Free energy of a sixteen-vertex model on the square lattice

Each edge of the infinite square lattice is empty (0) or carries a bond (1). A vertex has Boltzmann weight 1 with no bond or one bond; 3 with two bonds in line, three bonds or four bonds; 2 with two bonds at a right angle. Bound κ = lim Z^(1/N), where Z sums these weights on a rectangle of N vertices, with the outgoing edges free. The free energy per vertex is −kT ln κ.

Bounds are rounded outwards (lower ones down, upper ones up). Gaps and percentages come from the printed numbers.

Let λₙ and μₙ be the growth factors of Z per row on an open strip and on a cylinder, with rows of n vertices. Building Z column by column instead uses a matrix S that is symmetric, because the weights are mirror symmetric. Rayleigh's principle for S, with half of a strip as trial vector, gives κ^(n−m) ≥ λₙ/λₘ for even m < n, and tr Sⁿ gives κⁿ ≤ μₙ for even n (Calkin–Wilf).

Each growth factor is the top eigenvalue of a transfer matrix T, in which a row stands for the n edges that lead to the next. Rows equivalent under spatial symmetry form one class. Entry (i, j) sums the weights of all rows of class j that can follow one of class i.

With no vertices a row is one free edge, so λ₀ = 2.
Strip of 1, on 0, 1: T = [6 8; 8 12], so λ₁ = 9 + √73 ≈ 17.544.
Strip of 2, on 00, 01, 11: T = [20 52 34; 26 70 48; 34 96 72] has the characteristic factor x³ − 162x² + 764x − 104, so λ₂ ≈ 157.14.
Cylinder of 2, joined both ways round, on 00, 01, 11: T = [12 28 18; 14 36 24; 18 48 36] has the characteristic factor x³ − 84x² + 292x − 144, so μ₂ ≈ 80.390.
Strip of 3, on 000, 001, 010, 011, 101, 111: T = [68 176 84 220 114 144; 88 234 110 300 156 204; 84 220 108 288 144 192; 110 300 144 408 204 288; 114 312 144 408 216 288; 144 408 192 576 288 432] maps (17, 23, 22, 31, 32, 44) to (23856, 32566, 30848, 43786, 44514, 62136), so 44514/32 ≤ λ₃ ≤ 32566/23. Numerically, λ₃ ≈ 1408.6.
Cylinder of 3, on 000, 001, 011, 111: T = [40 144 180 76; 48 180 232 102; 60 232 312 144; 76 306 432 216] maps (7, 9, 12, 17) to (5028, 6474, 8700, 12142), so 12142/17 ≤ μ₃ ≤ 8700/12. Numerically, μ₃ ≈ 720.27.
Strip of 4, on 0000, 0001, 0010, 0011, 0101, 0110, 0111, 1001, 1011, 1111: T = [232 600 568 744 736 356 932 388 964 610; 300 796 740 1010 986 466 1270 528 1344 864; 284 740 716 946 934 468 1236 482 1234 816; 372 1010 946 1330 1284 624 1752 684 1800 1224; 368 986 934 1284 1258 612 1680 660 1728 1152; 356 932 936 1248 1224 648 1728 610 1632 1152; 466 1270 1236 1752 1680 864 2448 864 2376 1728; 388 1056 964 1368 1320 610 1728 720 1872 1224; 482 1344 1234 1800 1728 816 2376 936 2520 1728; 610 1728 1632 2448 2304 1152 3456 1224 3456 2592] maps (11, 15, 14, 20, 19, 19, 27, 20, 27, 38) to (137264, 187358, 177144, 251434, 242116, 238224, 338048, 255746, 343650, 479702), so 137264/11 ≤ λ₄ ≤ 255746/20. Numerically, λ₄ ≈ 12626.
Cylinder of 4, on 0000, 0001, 0011, 0101, 0111, 1111: T = [136 656 816 400 1016 322; 164 812 1036 506 1324 432; 204 1036 1366 660 1800 612; 200 1012 1320 646 1728 576; 254 1324 1800 864 2448 864; 322 1728 2448 1152 3456 1296] maps (14, 18, 24, 23, 32, 45) to (89498, 115222, 154608, 148770, 207676, 289772), so 89498/14 ≤ μ₄ ≤ 207676/32. Numerically, μ₄ ≈ 6456.4.

Each eigenvalue lies between a Rayleigh quotient and the largest ratio (Tv)ᵢ/vᵢ of a positive vector (Collatz–Wielandt), and what follows uses those enclosures unrounded, or the exact values. The table takes the best m, and gives the least gap so far in ln κ over the estimated entropy, Δ ≈ 1.27 per vertex.
n | m | κ ≥ | κ ≤ | gap/Δ | time
1 | 0 | 8.7720 | – | – | <0.01 s
2 | 0 | 8.8640 | 8.9661 | 0.90% | <0.01 s
3 | 2 | 8.9636 | – | 0.022% | <0.01 s
4 | 2 | 8.96377 | 8.96391 | 0.0012% | <0.01 s
5 | 4 | 8.9639006 | – | 8.3×10⁻⁵% | <0.01 s
6 | 4 | 8.9639007685 | 8.9639009331 | 1.4×10⁻⁶% | <0.01 s
7 | 6 | 8.9639009319 | – | 1.1×10⁻⁸% | <0.01 s

In ln κ, the row n = 4 lies 0.0012% of Δ below the best lower bound and 8.0×10⁻⁵% above the best upper one, whereas the naive λ₄^(1/4) = 10.60 lies 13% above the upper.

Altogether 8.9639009319 ≤ κ ≤ 8.9639009331, so 2.19320550410 ≤ ln κ ≤ 2.19320550424. Averaging each vertex weight independently, like Pauling, gives κ ≈ 4 × 34/16 = 8.5000, whose logarithm lies 4.2% of Δ below the lower bound.